A spin glass with local fields on the square-kagome lattice, repeating every 24 sites

The infinite square-kagome lattice has sites (−1,−1), (1,−1), (−1,1), (1,1) of type A and (3,0), (0,3) of type B, repeated with periods (6,0) and (0,6), with metric R² = x² + y². Spins σ = ±1 have H = −Σ J σσ′ − Σ η σ, with bonds on the pairs at R² = 4 and those at 5. The couplings have periods (12,0) and (0,12). A cell's sites are a (−1,−1), b (1,−1), c (5,−1), d (7,−1), e (3,0), f (9,0), g (−1,1), h (1,1), i (5,1), j (7,1), k (0,3), l (6,3), m (−1,5), n (1,5), o (5,5), p (7,5), q (3,6), r (9,6), s (−1,7), t (1,7), u (5,7), v (7,7), w (0,9), x (6,9). Two letters name a bond, which may cross into the next cell. Unless listed, J = 1 and η = 0.

Sample 1: J = −1 on bh, eh, jl, km; η = 1 on k, u; η = −2 on l; η = 2 on m, n, v.
Sample 2: J = −1 on cd, dj, eh, fj, il, jl, lo, nq, nt, pr; η = −1 on e, i, k, l; η = 1 on c, g; η = −2 on j; η = 2 on t, x.
Sample 3: J = −1 on ag, df, lp, nq, op, pr; η = −1 on f; η = 1 on c, i, j, x; η = −2 on n, q, t, w; η = 2 on a, b, h, m, o, u.
Sample 4: J = −1 on dj, eh, gk; η = −1 on m, x; η = 1 on h; η = −2 on s.

Bound each sample's ground-state energy per cell, E₀, over all configurations of the infinite lattice.

Per cell, E = −S + 2W, where S is the sum of the strengths |J| and |η|, and W is that sum over the broken (positive) terms. A loop with a negative product of J, or a path [a…b] with a negative product of J and its two end fields, must break one of these terms. If such loops and paths are weighted so that those through each term add to at most its strength, their total weight is at most W. Those tried here repeat no letter, paths have at most 6 terms, and loops must close in the infinite lattice.

Sample 1 has S = 58. Its shortest candidates have 3 terms ([km], ijl, kmn), and the best weights give W ≥ 2. Breaking ij, km in every cell would pay for these, but gives abhg no break. Allowing up to 4, 5, 6 terms (8, 23, 61 candidates) gives 5, 16/3, 6.
The certificate puts weight 1 on ijl, kmn, [lpv], [lou], agkhbw, abehgf. So E₀ ≥ −58 + 2·6 = −46.
Setting σ = +1 on the whole cell breaks bh, eh, jl, km, l (a single letter is a field), so W = 6 and E₀ = −46. The shortest loops and paths proved 33% of W.

Sample 2 has S = 60. Its shortest candidates have 3 terms ([ce], [ci], [gk], [il], [jl], beh, cdx, lop, prv), and the best weights give W ≥ 7. Breaking be, cd, gk, lo, pr, c, l in every cell would pay for these, but gives mnts no break. Allowing up to 4, 5 terms (22, 53 candidates) gives 8, 9.
The certificate puts weight 1 on cdx, lop, prv, [jl], [cij], mnqts, [ebwt], [gknt], [iehk]. So E₀ ≥ −60 + 2·9 = −42.
Setting σ = −1 only on c, e, i, j, n breaks be, cx, kn, lo, mn, pr, c, k, l, so W = 9 and E₀ = −42. The shortest loops and paths proved 78% of W. A ground state can break terms with spare strength only at zero density, and here these are ab, af, ag, aw, bh, ce, df, dj, fg, fj, gh, il, km, mr, oq, ou, qu, rs, sw, uv, ux, vx, x.

Sample 3 has S = 73. Its shortest candidates have 3 terms ([af], [aw], [bw], [fj], [mn], [nq], [oq], [qu], afg, dfj, nqt, prv), and the best weights give W ≥ 9. Breaking af, aw, bw, fj, mn, nq, oq, pr, qu in every cell would pay for these, but gives abhg no break. Allowing up to 4, 5, 6 terms (35, 109, 300 candidates) gives 12, 12, 13.
The certificate puts weight 1 on dfj, nqt, [af], [bw], [mn], [oq], [qu], abhg, opvu, [awt], [hkn], [msw], [tsrvx]. So E₀ ≥ −73 + 2·13 = −47.
Setting σ = −1 only on n, p, t, w breaks ag, aw, bw, df, kn, mn, pv, qt, st, sw, f, q, so W = 13 and E₀ = −47. The shortest loops and paths proved 69% of W.

Sample 4 has S = 53. Its shortest candidates have 3 terms (beh, dfj, ghk), and the best weights give W ≥ 3. Breaking be, df, gh in every cell would pay for these, but gives cdji no break. Allowing up to 4, 5, 6, 7, 8 terms (5, 13, 29, 32, 34 candidates) gives 3, 7/2, 7/2, 7/2, 4.
The certificate puts weight 1 on beh, cdji, [hknm], fgkmrplj. So E₀ ≥ −53 + 2·4 = −45.
Setting σ = −1 on the whole cell breaks dj, eh, gk, h, so W = 4 and E₀ = −45. The shortest loops and paths proved 75% of W.

All this took 0.2 s, with the cell's loops and paths already listed.